Power iteration with two-sided bounds for Rydberg atoms with blockade on a bow tie

The bonds ⟨ij⟩ are 1–2, 1–3, 2–3, 3–4, 3–5, 4–5. Each atom is 0 or 1 (excited, at energy δ), and bonded atoms are never both excited. Each allowed flip has amplitude −g. Enclose the lowest eigenvalue E₀ for
  (a) g = 2; δ = −1
  (b) g = 1; δ = 0
  (c) g = 1; δ = −1 on site 3 and −2 elsewhere

Bounds are rounded outwards (lower ones down, upper ones up). Percentages come from the rounded numbers as printed.

(a) No off-diagonal element is positive, so by Perron–Frobenius some ground state is nonnegative and has every symmetry. Up to the site permutations (1 4 2 5) and (1 2), the amplitudes (with their weights) are ψ₁ on 00000 (1), ψ₂ on 10000 (4), ψ₃ on 00100 (1), ψ₄ on 10010 (4). The weight w counts the configurations that share an amplitude. H is symmetric for the squared norm Σ wψ², and ⟨H⟩ = Σ wψ(Hψ)/Σ wψ². On the amplitudes, H acts as
  (Hψ)₁ = −8ψ₂ − 2ψ₃
  (Hψ)₂ = −2ψ₁ − ψ₂ − 4ψ₄
  (Hψ)₃ = −2ψ₁ − ψ₃
  (Hψ)₄ = −4ψ₂ − 2ψ₄

For any positive ψ, E₀ lies between the least and the greatest ratio Hψ/ψ (Collatz–Wielandt), taken entry by entry. A well-chosen constant minus H amplifies the ground state. Apply 3 − H repeatedly, removing common factors. Each row gives valid bounds, rounded outwards, with the first entry that sets each, and the best are kept:
ψ | Hψ | least ratio | greatest ratio
(1, 1, 1, 1) | (−10, −7, −3, −6) | −10.0000 (ψ₁) | −3.0000 (ψ₃)
(13, 10, 6, 9) | (−92, −72, −32, −58) | −7.2000 (ψ₂) | −5.3333 (ψ₃)
(131, 102, 50, 85) | (−916, −704, −312, −578) | −6.9924 (ψ₁) | −6.2400 (ψ₃)
The last ψ has ⟨H⟩ = (−119996 − 287232 − 15600 − 196520)/(17161 + 41616 + 2500 + 28900) ≤ −6.8681.

Hence −6.9924 ≤ E₀ ≤ −6.8681, a gap of 2.6% of the trial energy's depth below the best unsymmetrized configuration (at −2). Numerically (uncertified) E₀ ≈ −6.8704, so the lower bound has 98% of the slack.

(b) Now
  (Hψ)₁ = −4ψ₂ − ψ₃
  (Hψ)₂ = −ψ₁ − 2ψ₄
  (Hψ)₃ = −ψ₁
  (Hψ)₄ = −2ψ₂

Apply 2 − H repeatedly:
ψ | Hψ | least ratio | greatest ratio
(1, 1, 1, 1) | (−5, −3, −1, −2) | −5.0000 (ψ₁) | −1.0000 (ψ₃)
(7, 5, 3, 4) | (−23, −15, −7, −10) | −3.2858 (ψ₁) | −2.3333 (ψ₃)
(37, 25, 13, 18) | (−113, −73, −37, −50) | −3.0541 (ψ₁) | −2.7777 (ψ₄)
(187, 123, 63, 86) | (−555, −359, −187, −246) | −2.9683 (ψ₃) | −2.8604 (ψ₄)
(929, 605, 313, 418) | (−2733, −1765, −929, −1210) | −2.9681 (ψ₃) | −2.8947 (ψ₄)
The last ψ has ⟨H⟩ = −9124154/3124006 ≤ −2.9206.

Hence −2.9681 ≤ E₀ ≤ −2.9206, a gap of 1.6% of the trial energy's depth below the best unsymmetrized configuration (at 0). Numerically E₀ ≈ −2.9208, so the lower bound has over 99% of the slack.

(c) Now
  (Hψ)₁ = −4ψ₂ − ψ₃
  (Hψ)₂ = −ψ₁ − 2ψ₂ − 2ψ₄
  (Hψ)₃ = −ψ₁ − ψ₃
  (Hψ)₄ = −2ψ₂ − 4ψ₄

Apply −H repeatedly:
ψ | Hψ | least ratio | greatest ratio
(1, 1, 1, 1) | (−5, −5, −2, −6) | −6.0000 (ψ₄) | −2.0000 (ψ₃)
(5, 5, 2, 6) | (−22, −27, −7, −34) | −5.6667 (ψ₄) | −3.5000 (ψ₃)
(22, 27, 7, 34) | (−115, −144, −29, −190) | −5.5883 (ψ₄) | −4.1428 (ψ₃)
(115, 144, 29, 190) | (−605, −783, −144, −1048) | −5.5158 (ψ₄) | −4.9655 (ψ₃)
The last ψ has ⟨H⟩ = (−69575 − 451008 − 4176 − 796480)/(13225 + 82944 + 841 + 144400) ≤ −5.4730.

Hence −5.5158 ≤ E₀ ≤ −5.4730, a gap of 2.9% of the trial energy's depth below the best unsymmetrized configuration (at −4). Numerically E₀ ≈ −5.4745, so the lower bound has 96% of the slack.